Completing the square for an oscillator with a non-polynomial term on the line

(a) A particle on the line has H = −d²/dx² + V with V = x²/4 − 2/(1 + x²)² (ħ²/2m = 1). E₀ is its lowest energy. Bound E₀ from below by factorizing H, and from above by a trial state.
(b) E₀ is its lowest energy among odd states. The rest is as in (a).

Bounds are rounded outwards (lower ones down, upper ones up). Gaps, and the percentages by which bounds miss, come from the rounded numbers as printed.

(a) The ground state has no node, so work among even states. Put y = 1/(1 + x²) ∈ (0, 1], so that y′ = −2xy², x² = 1/y − 1 and V = 1/(4y) − 1/4 − 2y².

For real W(x), integrating ‖ψ′ + Wψ‖² by parts gives H = A†A + U, with A = d/dx + W and U = V + W′ − W². As A†A ≥ 0, E₀ ≥ inf U, and a number lies under U if the difference can be written with no negative term.

With W = axy, U = 1/(4y) − 1/4 − (a² + a)y + (a² + 2a − 2)y², and inf U is largest near a = 1.25. For W = 4xy/3,
  W′ = 8y²/3 − 4y/3 and W² = 16y/9 − 16y²/9
  U = 1/(4y) − 1/4 − 28y/9 + 22y²/9
  y(U + 9/10) = 1/4 + 13y/20 − 28y²/9 + 22y³/9 = (22/9)y(y − 3/4)² + (5/9)(y − 261/400)² + 431/32000 ≥ 0
so E₀ ≥ −9/10 = −0.9.

With W = x(a + by), U = (1/4 − a²)/y + a² − 2ab + a − 1/4 + (2ab − b² − b)y + (b² + 2b − 2)y², and inf U is largest near a = 0.500 and b = 0.861. For W = x(1/2 + 7y/8),
  W′ = 1/2 − 7y/8 + 7y²/4 and W² = 1/(4y) + 5/8 − 7y/64 − 49y²/64
  U = −3/8 − 49y/64 + 33y²/64
  U + 339/512 = 147/512 − 49y/64 + 33y²/64 = (49/96)(y − 3/4)² + y²/192 ≥ 0
so E₀ ≥ −339/512 > −0.663.

Upper bound. The mean energy of any trial state is at least E₀. The state ψ = y^a has ⟨yⁿ⁺¹⟩/⟨yⁿ⟩ = (4a + 2n − 1)/(2(2a + n)), and kinetic energy a(4a − 1)/(2(2a + 1)). So ⟨H⟩ = a(4a − 1)/(2(2a + 1)) + (2a − 1)/(2(4a − 3)) − 1/4 − (4a + 1)(4a − 1)/(4a(2a + 1)), which has a minimum near a = 1.15, and a = 4/3 gives E₀ ≤ 26/33 + 5/14 − 1/4 − 247/176 = −1879/3696 < −0.508.

A more flexible state does better. Take ψ = (1 − y/2)φ with φ = y^(3/2), so that ψ′/φ = x(5y²/2 − 3y). Averaging over the normalized φ², ⟨yⁿ⁺¹⟩/⟨yⁿ⟩ = (2n + 5)/(2(n + 3)), so ⟨1/y⟩ = 4/3, ⟨y⟩ = 5/6, ⟨y²⟩ = 35/48, ⟨y³⟩ = 21/32 and ⟨y⁴⟩ = 77/128. Then
  norm = ⟨1 − y + y²/4⟩ = 1 − 5/6 + 35/192 = 67/192
  kinetic = ⟨9y − 24y² + 85y³/4 − 25y⁴/4⟩ = 15/2 − 35/2 + 1785/128 − 1925/512 = 95/512
  potential = ⟨1/(4y) − 1/2 + 5y/16 − 33y²/16 + 2y³ − y⁴/2⟩ = 1/3 − 1/2 + 25/96 − 385/256 + 21/16 − 77/256 = −51/128
and E₀ ≤ (95/512 − 51/128)/(67/192) = −327/536 < −0.610.

So −0.663 ≤ E₀ ≤ −0.610, a gap of 3.9% of the zero-point energy (1.37). Numerically (uncertified) E₀ ≈ −0.6325. On the same scale the lower bounds −0.900 and −0.663 miss it by 20% and 2.2%, and the upper bounds −0.508 and −0.610 by 9.1% and 1.6%. In the numerical state, and for the last W, ⟨A†A⟩ makes up 1% of E₀ + 339/512 and ⟨U + 339/512⟩ the other 99%.

(b) Writing ψ = xf(|x|) makes f a radial function in 3 dimensions, with ∇²f = f″ + 2f′/x and weight x². Below, x stands for |x|.

For real W(x), integrating ‖f′ + Wf‖² by parts gives H = A†A + U, with A = d/dx + W and U = V + div W − W², where div W = W′ + 2W/x.

With W = axy, U = 1/(4y) − 1/4 + (a − a²)y + (a² + 2a − 2)y², and inf U is largest near a = 1.45. For W = 3xy/2,
  div W = 3y/2 + 3y² and W² = 9y/4 − 9y²/4
  U = 1/(4y) − 1/4 − 3y/4 + 13y²/4
  y(U − 29/50) = 1/4 − 83y/100 − 3y²/4 + 13y³/4 = (y − 2/5)²(55/48 + 13y/4) + (169/240)(y − 4/13)² ≥ 0
so E₀ ≥ 29/50 = 0.58.

With W = x(a + by), U = (1/4 − a²)/y + a² − 2ab + 3a − 1/4 + (2ab − b² + b)y + (b² + 2b − 2)y², and inf U is largest near a = 0.464 and b = 0.577. For W = x(23/50 + 29y/50),
  div W = 69/50 + 29y/50 + 29y²/25 and W² = 529/(2500y) + 161/500 − 493y/2500 − 841y²/2500
  U = 24/(625y) + 101/125 + 1943y/2500 − 1259y²/2500
  y(U − 28/25) = 24/625 − 39y/125 + 1943y²/2500 − 1259y³/2500 = (1 − y)[(9747/20000)(y − 16/57)² + 13y²/800] ≥ 0
so E₀ ≥ 28/25 = 1.12.

Upper bound. The state f = y^a has ⟨yⁿ⁺¹⟩/⟨yⁿ⟩ = (4a + 2n − 3)/(2(2a + n)), and kinetic energy 3a(4a − 3)/(2(2a + 1)). So ⟨H⟩ = 3a(4a − 3)/(2(2a + 1)) + (2a − 1)/(2(4a − 5)) − 1/4 − (4a − 1)(4a − 3)/(4a(2a + 1)), which has a minimum near a = 1.56, and a = 3/2 gives E₀ ≤ 27/16 + 1 − 1/4 − 5/8 = 29/16 < 1.82.

A more flexible state does better. Take f = (1 − 3y/4)φ with φ = y², so that f′/φ = x(9y²/2 − 4y). Averaging over the normalized φ², ⟨yⁿ⁺¹⟩/⟨yⁿ⟩ = (2n + 5)/(2(n + 4)), so ⟨1/y⟩ = 2, ⟨y⟩ = 5/8, ⟨y²⟩ = 7/16, ⟨y³⟩ = 21/64 and ⟨y⁴⟩ = 33/128. Then
  norm = ⟨1 − 3y/2 + 9y²/16⟩ = 1 − 15/16 + 63/256 = 79/256
  kinetic = ⟨16y − 52y² + 225y³/4 − 81y⁴/4⟩ = 10 − 91/4 + 4725/256 − 2673/512 = 249/512
  potential = ⟨1/(4y) − 5/8 + 33y/64 − 137y²/64 + 3y³ − 9y⁴/8⟩ = 1/2 − 5/8 + 165/512 − 959/1024 + 63/64 − 297/1024 = −23/512
and E₀ ≤ (249/512 − 23/512)/(79/256) = 113/79 < 1.44.

So 1.12 ≤ E₀ ≤ 1.44, a gap of 10% of the height above the bottom of the well (3.15). Numerically (uncertified) E₀ ≈ 1.148. On the same scale the lower bounds 0.58 and 1.12 miss it by 18% and 0.89%, and the upper bounds 1.82 and 1.44 by 21% and 9.3%. In the numerical state, and for the last W, ⟨A†A⟩ makes up 1% of E₀ − 28/25 and ⟨U − 28/25⟩ the other 99%.